Replacing the long-range repulsion in an 11-dot piece of the triangular lattice by a short-range lower bound

The dots, with one orbital each, lie on a triangular grid:

 1   2           3
   4   5   6       7
         8   9  10
          11

The 15 nearest-neighbour bonds are 1–2, 4–5–6, 8–9–10, 1–4, 2–4, 2–5, 3–7, 5–8, 6–8, 6–9, 7–10, 8–11 and 9–11. The Hamiltonian is H = −t Σ hᵢⱼ + U Σ nᵢ↑nᵢ↓ + Σ Vᵢⱼnᵢnⱼ, where hᵢⱼ = Σσ (c†ᵢσ cⱼσ + h.c.) hops along a bond. Here t = 1 and U = 12, so energies are in units of t. The last sum has each pair of dots once. At r spacings apart, Vᵢⱼ is 4/r rounded to 0.01.

E₀ is the lowest energy of this finite extended Hubbard model with three electrons. How much of the repulsion can a short-range model keep, while staying below it as an operator?

Bounds are rounded outwards (lower ones down, upper ones up), and the uniform repulsion W is rounded down. Errors come from the printed numbers.

Up to one-body terms the repulsion is ½Σᵢⱼ Vᵢⱼnᵢnⱼ, with Vᵢᵢ = U. Some of its rows are:
dot 1: 12.00, 4.00, 1.00, 4.00, 2.31, 1.51, 0.87, 1.51, 1.15, 0.92, 1.11
dot 2: 4.00, 12.00, 1.33, 4.00, 4.00, 2.31, 1.11, 2.00, 1.51, 1.15, 1.33
dot 3: 1.00, 1.33, 12.00, 1.11, 1.51, 2.31, 4.00, 1.51, 2.00, 2.31, 1.33
dot 4: 4.00, 4.00, 1.11, 12.00, 4.00, 2.00, 1.00, 2.31, 1.51, 1.11, 1.51
dot 5: 2.31, 4.00, 1.51, 4.00, 12.00, 4.00, 1.33, 4.00, 2.31, 1.51, 2.00
dot 6: 1.51, 2.31, 2.31, 2.00, 4.00, 12.00, 2.00, 4.00, 4.00, 2.31, 2.31

Put xᵢ = nᵢ − ρᵢ, with ρ = (0.33, 0.29, 0.3, 0.29, 0.16, 0.15, 0.53, 0.31, 0.24, 0.17, 0.23) rounded from the density of H's numerical ground state, so that Σxᵢ = 0; all eigenvalues below are on such neutral vectors. If V − W is positive semidefinite on them, dropping ½x·(V − W)x can only lower the energy. This is Onsager's argument, and it leaves the repulsion W and a one-body potential. The simpler model's ground state, tried in the full H, also gives an upper bound. A uniform on-site W can be as large as V's least eigenvalue, 6.485, whose charge pattern is (0.22, −0.24, −0.02, −0.24, 0.58, −0.31, 0.15, −0.31, 0.46, −0.27, −0.02). With W = 6.48, the dropped term's mean in H's numerical ground state is spread over V's eigenvectors as follows.

eigenvalue v | ⟨x²⟩ along it | ½(v − 6.48)⟨x²⟩
6.485 | 0.2240 | 0.001
6.907 | 0.2579 | 0.055
7.151 | 0.2735 | 0.092
7.687 | 0.3364 | 0.203
7.997 | 0.2863 | 0.217
8.650 | 0.2383 | 0.259
9.525 | 0.2135 | 0.325
10.798 | 0.1736 | 0.375
14.221 | 0.0442 | 0.171
17.661 | 0.0293 | 0.164

A small semidefinite program then chooses, for each of three ranges, a W that is positive semidefinite on neutral vectors and makes that mean nearly least, and V − W ⪰ 0 is checked exactly after rounding. The longest-ranged W is not shown. The table has each entry where some W isn't 0.

dot or pair | V | W on-site | W up to one bond
1 | 12.00 | 7.07 | 9.77
2 | 12.00 | 7.79 | 9.74
3 | 12.00 | 8.48 | 10.06
4 | 12.00 | 7.83 | 8.67
5 | 12.00 | 4.95 | 8.75
6 | 12.00 | 6.60 | 7.76
7 | 12.00 | 6.50 | 9.60
8 | 12.00 | 6.57 | 9.26
9 | 12.00 | 6.47 | 8.68
10 | 12.00 | 6.71 | 8.15
11 | 12.00 | 7.82 | 9.99
1–2 | 4.00 | 0 | 1.94
1–4 | 4.00 | 0 | 1.48
2–4 | 4.00 | 0 | 1.44
2–5 | 4.00 | 0 | 1.44
3–7 | 4.00 | 0 | 1.99
4–5 | 4.00 | 0 | 1.06
5–6 | 4.00 | 0 | 1.05
5–8 | 4.00 | 0 | 1.26
6–8 | 4.00 | 0 | 1.00
6–9 | 4.00 | 0 | 1.02
7–10 | 4.00 | 0 | 1.12
8–9 | 4.00 | 0 | 1.45
8–11 | 4.00 | 0 | 1.95
9–10 | 4.00 | 0 | 0.89
9–11 | 4.00 | 0 | 1.52

Each interacting model's energy is certified by Cholesky factorization in every spin sector, in about 0.04 s. The best determinant found gives −1.9968, which is 0.0997 above the last row's upper bound. Errors are measured from that bound, as shares of this correlation energy.

W | largest eigenvalue of V − W | dropped term's mean in H's state | Σ⟨nᵢ↑nᵢ↓⟩ in the simpler model | E₀ ≥ | E₀ ≤ | lower bound's error
none (Hartree) | 17.66 | 8.590 | 0.23 | −13.1063 | 0.8849 | 11043%
uniform on-site | 11.18 | 1.862 | 0.06 | −4.4706 | −0.7675 | 2381%
on-site | 10.62 | 1.260 | 0.06 | −3.9923 | −0.6952 | 1902%
up to one bond | 5.54 | 0.365 | 0.01 | −2.4856 | −2.0664 | 390%
up to two bonds | 3.85 | 0.152 | 0.01 | −2.2571 | −2.0844 | 161%
all of V | 0.00 | 0.000 | 0.01 | −2.0966 | −2.0965 | –

A lower bound loses the dropped mean plus whatever the simpler model gains by relaxing: in the row “on-site”, 1.260 + 0.6358 = 1.8958. Cutting V off in the fluctuations x, while keeping the one-body potential, isn't safe. Taking U alone or U and the bonds' Vᵢⱼ as W leaves least eigenvalues of −5.52 and −6.23 in V − W, and gives energies of about 1.636 and −1.874, both above E₀.